An infinite triangular sheet of Cl, with a cell of 3.3 bohr and model ions

The sheet has two axes of 3.3 bohr at 120°, and each cell holds Cl at (0, 0, 0), given as two fractions of those axes and a height z in bohr. The atoms are clamped model ions, with Z = 7, r_c = 0.74 for Cl. They repel as point charges, and attract an electron by −Z[erf(2r/r_c + 2) + erf(2r/r_c − 2)]/2r. Electrons, N = 7 per cell, move in all of three-dimensional space with kinetic energy p²/2 and repulsion 1/r (atomic units). Bound the ground-state energy per cell, e, in the limit of large periodic supercells. Then do the same for a second geometry (triangular sheet), with N = 7. That sheet has two axes of 6 bohr at 120°, and each cell holds Cl at (0, 0, 0), given as two fractions of those axes and a height z in bohr.

Bounds are rounded outwards (lower ones down, upper ones up). Gaps, percentages and bounds on energy differences come from the printed numbers.

From below. Replace the repulsion by erf(r/s)/r with s = 1, which is smaller and has a positive Fourier transform. Its energy then lies above its tangent at any reference charge (Onsager). Neutralize each ion by Gaussian clouds ∝ exp(−r²/w²), with the charges 3.9 (w = 1.5) + 3.1 (w = 1.9). The electrons become independent, and a cloud of charge q adds q erf(r/√(w² + s²))/r to its ion's potential, which makes it short-ranged:

r | 0.3 | 0.6 | 1 | 2 | 3
Cl | 3.0 | 0.48 | −2.1 | −0.52 | −0.074

The constants per cell are −N/(s√π) = −3.949 for the electrons' self-energy, −10.759 for the clouds', and 3.257 from the leftover repulsions Σqq′ erfc(d/√(w² + w′² + s²))/d between sites at distance d. They come from these pairs, at unrounded d:

pair | d | number per cell | energy
Cl–Cl | 3.300 | 3 | 3.193
Cl–Cl | 5.716 | 3 | 0.055
Cl–Cl | 6.600 | 3 | 0.009
others | – | – | 0.0002

Neumann walls can only lower the levels, so cut space at a centred slab of thickness 9. Outside it the potential exceeds −0.0038, so nothing there lies below the Fermi level, −0.0248. Each screened ion's potential is negative from the walls on, so adding its mirror images lowers the potential inside and makes it periodic. Those bands are certified with 415 cosine and plane waves, where a Schur complement for the others costs 0.0074, and on 225 k-points, where concavity in k costs 0.025. With both allowances they sum to at least −4.596, and the occupied ones, with all but the farthest waves' part of that complement, are:

band | parity | near k = 0 | sampled range | electrons | energy
1 | even in z | −1.580 | −1.580 to −0.848 | 2 | −2.518
2 | even in z | −0.083 | −0.911 to −0.025 | 1.93 | −0.997
3 | odd in z | −0.704 | −0.704 to −0.014 | 1.98 | −0.758
4 | even in z | 0.370 | −0.646 to 0.372 | 1.03 | −0.296
5 | odd in z | 0.100 | −0.029 to 0.389 | 0.06 | −0.002
The energies total −4.571. Concavity, the farthest waves and rounding take off another 0.025.

From above. Take Bloch orbitals that vanish on the walls (384 waves, periodic parts frozen around each of 64 k-points). Confining the electric field to the slab can only raise its energy (Thomson), which bounds the electrostatics by an Ewald sum over mirror images, whose cores only repel. The freezing damps exchange at separation r by no more than a factor 1 − (r/12)², and what lies beyond is negative and dropped.

trial state | kinetic | ions and Hartree ≤ | exchange ≤ | e ≤ | time
unpolarized | 6.897 | −16.858 | −2.904 | −12.86 | 7 s

The lower bound depends on the clouds as follows, each with its own s. The sums list the three constants in the order above, and gaps are relative to the trial state's exchange energy.

clouds | s | constants + bands | e ≥ | gap to −12.86, over 2.904 | time
points (w = 0) | 1.8 | −2.194 − 15.358 + 0.424 − 2.605 | −19.74 | 237% | 0.3 s
7 (w = 1.6) | 1 | −3.949 − 11.175 + 2.670 − 3.609 | −16.07 | 111% | 0.3 s
3.9 (w = 1.5) + 3.1 (w = 1.9) | 1 | −3.949 − 10.759 + 3.257 − 4.596 | −16.05 | 110% | 0.3 s

At fixed clouds, s trades two losses, measured here in the best trial state: the dropped repulsion erfc(r/s)/r, mirror images included, and the energy of the density's fluctuations about its mean.

s | dropped repulsion | fluctuations | constants + bands | e ≥
0.45 | 0.229 | 6.07 | −8.776 − 11.488 + 2.502 − 2.056 | −19.82
0.7 | 0.587 | 3.15 | −5.642 − 11.208 + 2.769 − 2.849 | −16.93
1 | 1.28 | 1.74 | −3.949 − 10.759 + 3.257 − 4.596 | −16.05
1.2 | 1.91 | 1.26 | −3.291 − 10.413 + 3.688 − 6.251 | −16.27
1.5 | 3.09 | 0.842 | −2.633 − 9.855 + 4.499 − 9.213 | −17.21

The walls can also be moved in. The spreads are the electrons' uncertified rms z.

slab | potential outside ≥ | e ≥ (Neumann) | spread | e ≤ (Dirichlet) | spread
5 | −0.30 | −16.56 | some at the floor | −12.37 | 0.938
7 | −0.039 | −16.08 | 1.11 | −12.79 | 1.08
9 | −0.0038 | −16.05 | 1.10 | −12.86 | 1.13

So −16.05 ≤ e ≤ −12.86, a gap of 0.456 per electron. Per cell it is 110% of the trial exchange energy and 25% of the upper bound's size. Narrowing the slab to 5 costs 0.51 below and 0.49 above, and there the proved floor outside, which is not sharp, limits the Fermi level. At s = 1 the two losses make up 40.1% and 54.5% of the gap, and the band sum's allowances 1.0%, which leaves 4.4% for the rest.

The second sheet. With s = 1.4 and the clouds 3.9 (w = 1.5) + 3.1 (w = 1.7), the pair terms include 0.035 from 3 Cl–Cl at 6.000. In a slab of 9, the floor outside is −0.0044 and the bands fill to −0.194:

band | parity | near k = 0 | sampled range | electrons | energy
1 | even in z | −0.849 | −0.849 to −0.823 | 2 | −1.664
2 | even in z | −0.165 | −0.302 to −0.165 | 1.83 | −0.500
3 | even in z | −0.165 | −0.270 to −0.165 | 1.17 | −0.255
4 | odd in z | −0.263 | −0.263 to −0.218 | 2 | −0.469
The energies total −2.888. Concavity, the farthest waves and rounding take off another 0.021.

trial state | kinetic | ions and Hartree ≤ | exchange ≤ | e ≤ | time
unpolarized | 4.607 | −16.070 | −2.310 | −13.77 | 7 s

clouds | s | constants + bands | e ≥ | gap to −13.77, over 2.310 | time
points (w = 0) | 2.2 | −1.795 − 12.566 + 0.003 − 3.453 | −17.82 | 175% | 1 s
7 (w = 1.6) | 1.4 | −2.821 − 10.390 + 0.035 − 2.966 | −16.15 | 103% | 1 s
3.9 (w = 1.5) + 3.1 (w = 1.7) | 1.4 | −2.821 − 10.445 + 0.035 − 2.909 | −16.14 | 103% | 0.8 s

s | dropped repulsion | fluctuations | constants + bands | e ≥
0.63 | 0.227 | 4.15 | −6.269 − 11.857 + 0.008 − 0.730 | −18.85
0.98 | 0.546 | 2.12 | −4.030 − 11.284 + 0.014 − 1.306 | −16.61
1.4 | 1.08 | 1.15 | −2.821 − 10.445 + 0.035 − 2.909 | −16.14
1.8 | 1.71 | 0.729 | −2.194 − 9.602 + 0.081 − 4.752 | −16.47
2.1 | 2.22 | 0.546 | −1.881 − 8.988 + 0.145 − 6.190 | −16.92

slab | potential outside ≥ | e ≥ (Neumann) | spread | e ≤ (Dirichlet) | spread
5 | −0.27 | −16.60 | some at the floor | −13.26 | 0.896
7 | −0.040 | −16.19 | 1.18 | −13.70 | 1.11
9 | −0.0044 | −16.14 | 1.17 | −13.77 | 1.18

So −16.14 ≤ e ≤ −13.77, a gap of 0.339 per electron. Per atom, the second energy minus the first lies between −3.28 and 2.28, though the upper bounds alone differ by −0.91.